The dipole moment μ_z of CN⁺ from energy bounds alone

CN⁺ has a bond of 1.17 Å, with z pointing from C to N. Ĥ is the Coulomb Hamiltonian of 8 electrons (4 more are frozen) in 8 orbitals: 3σ² 4σ² 1π⁴ of Hartree–Fock (RHF) in cc-pVTZ, and the span of their 4 most occupied MP2 natural virtuals. Its rounded integrals define a finite-basis problem, not the continuum one. Energies are in mEh, with totals counted from E(RHF) = −91.641 Eh. The Fock levels are 3σ −1655 (58% on N), 4σ −986 (67% on N), 1π −913 (55% on N), 5σ −439 (68% on C), 2π −109 (55% on C) and 6σ 703 (56% on C). Percentages are uncertified weights of orbitals on atoms and, below, of vectors in excitations i → a of the RHF determinant (only the largest are listed).

ψ is the lowest of 492 ¹A₁ states (in C₂v), and A is the dipole moment μ_z, Σqz over all charges q, about the centre of nuclear charge (in D). Operators are projected on these states. Enclose ⟨A⟩ in ψ from the concavity of the lowest energy of Ĥ + λA, using a sharp floor under the second level and these trial states, found anew at each λ in fixed orbitals: configuration interaction truncated by excitation rank. Bounds are rounded outwards. Widths are taken from the printed bounds; other table entries, intermediate steps and diagnostics use unrounded values.

As exceptions, the worked example's bounds on ⟨A⟩, its δ, each λ* and ratios quoted in the text come from the printed numbers. The Ritz bound U is rounded up, and Temple's L down.

Shell by shell, RHF gives 0.869 (frozen electrons) − 2×0.410 (3σ) − 2×1.202 (4σ) − 4×0.126 (1π) ≈ −2.86. A's spectrum lies between A₋ = −21.3 and A₊ = 24.1. With ψ as a trial state, the lowest ¹A₁ level of Ĥ + λ(A + 2.9) obeys E₀(λ) ≤ E₀(0) + λ(⟨A⟩ + 2.9). So ⟨A⟩ is enclosed by a Ritz bound U ≥ E₀(0) and Temple's L = E − σ²/(β − E) ≤ E₀(±λ), where E and σ are a trial state's mean energy and spread. β is the second level (at λ = 0, 32% 4σ → 5σ) rounded down, and is proved by an untimed Cholesky factorization after lifting the lowest state. λ is in mEh per D.

CISDTQ5 (441 functions) has U = −252.2. At λ = 20, L = −243.22 − 63.484²/(7 + 243.22) ≈ −259.4, so ⟨A⟩ ≥ −2.9 + (−259.4 + 252.2)/20 ≈ −3.3. At λ = −20, L = −288.87 − 88.228²/(−37 + 288.87) ≈ −319.8, so ⟨A⟩ ≤ −2.9 + (−252.2 + 319.8)/20 ≈ 0.5.
λ | E | σ | β | L | ⟨A⟩
−100 | −697.0 | 55.9 | −545 | −717.6 | ≤ 1.8
−50 | −390.7 | 81.7 | −181 | −422.5 | ≤ 0.6
−20 | −288.9 | 88.2 | −37 | −319.8 | ≤ 0.5
−10 | −267.3 | 85.2 | −10 | −295.6 | ≤ 1.5
−5 | −258.9 | 82.8 | −1 | −285.6 | ≤ 3.8
0 | −252.3 | 79.8 | 5 | −277.1 | –
5 | −247.3 | 76.3 | 8 | −270.1 | ≥ −6.5
10 | −244.1 | 72.3 | 9 | −264.8 | ≥ −4.2
20 | −243.2 | 63.5 | 7 | −259.4 | ≥ −3.3
50 | −285.5 | 39.9 | −16 | −291.4 | ≥ −3.7
100 | −490.3 | 48.6 | −102 | −496.4 | ≥ −5.4

Summed over excited states, the uncertified curvature −E₀″(0) is χ = 2×1.28²/259 (32% 4σ → 5σ) + 2×1.22²/325 (46% 1π² → 5σ²) + 2×0.795²/722 (58% 1π² → 2π²) + 2×3.88²/772 (50% 1π → 2π) + … ≈ 0.0683. If the uncertainty δ = U − L(0) = 24.9 and χ stayed constant, ±λ would give a width of 2δ/λ + χλ, which is least, 3.7, at λ* = √(49.8/0.0683) ≈ 27. Of the actual 3.8, rounding aside, about 59% comes from the errors of L, 37% from curvature and the rest from the error of U.

For each trial space, trying round λ in a range set by λ*, the excitation gap and A's spread, and with the width in units of 1.16, the distance from RHF's −2.86 to the uncertified true −1.70:
trial | dimension | ms each | δ | λ* | best λ tried | lower | upper | width
RHF | 1 | <0.1 | 85000 | 1600 | 20, −2 | A₋ | A₊ | 39
CISD | 51 | 0.8 | 460 | 120 | 100, −50 | −11 | 22 | 28
CISDT | 159 | 3 | 380 | 110 | ±100 | −7 | 6 | 11
CISDTQ | 333 | 10 | 48 | 37 | 50, −20 | −5.0 | 1.4 | 5.5
CISDTQ5 | 441 | 20 | 25 | 27 | ±20 | −3.3 | 0.5 | 3.3
CISDTQ56 | 485 | 24 | 1.2 | 5.9 | ±5 | −2.15 | −1.32 | 0.72

From CISDTQ5 to CISDTQ56, δ shrinks 21-fold and the width 4.6-fold. The RHF value, −2.861, is first excluded by CISDTQ56, and that proves that correlation in this space raises ⟨A⟩ by 0.71 to 1.55 D. ⟨A⟩ is negative, as CISDTQ56 is the first to prove. Of the uncertified shift, 1.16, changes of occupation (chiefly 3σ −0.020, 4σ −0.258, 1π −0.200, 5σ +0.260 and 2π +0.205) supply 0.93. The other 0.23 is off-diagonal, A_pq times the density matrix, with its largest terms from 4σ–5σ (2×3.56×0.129 ≈ 0.92) and 1π–2π (4×2.69×(−0.0520) ≈ −0.56).

Varying C–N, with new orbitals, CISDTQ56 gives:
C–N | RHF value | β − U | δ | λ | lower | upper
1.00 Å | −3.58 | 251 | 0.58 | ±5 | −2.43 | −1.86
1.17 Å | −2.86 | 259 | 1.2 | ±5 | −2.15 | −1.32
1.40 Å | −2.16 | 166 | 2.4 | ±10 | −2.5 | −1.1
1.60 Å | −2.42 | 133 | 2.7 | ±10 | −2.7 | −1.1
1.90 Å | −3.3 | 132 | 1.5 | ±5 | −2.5 | −1.1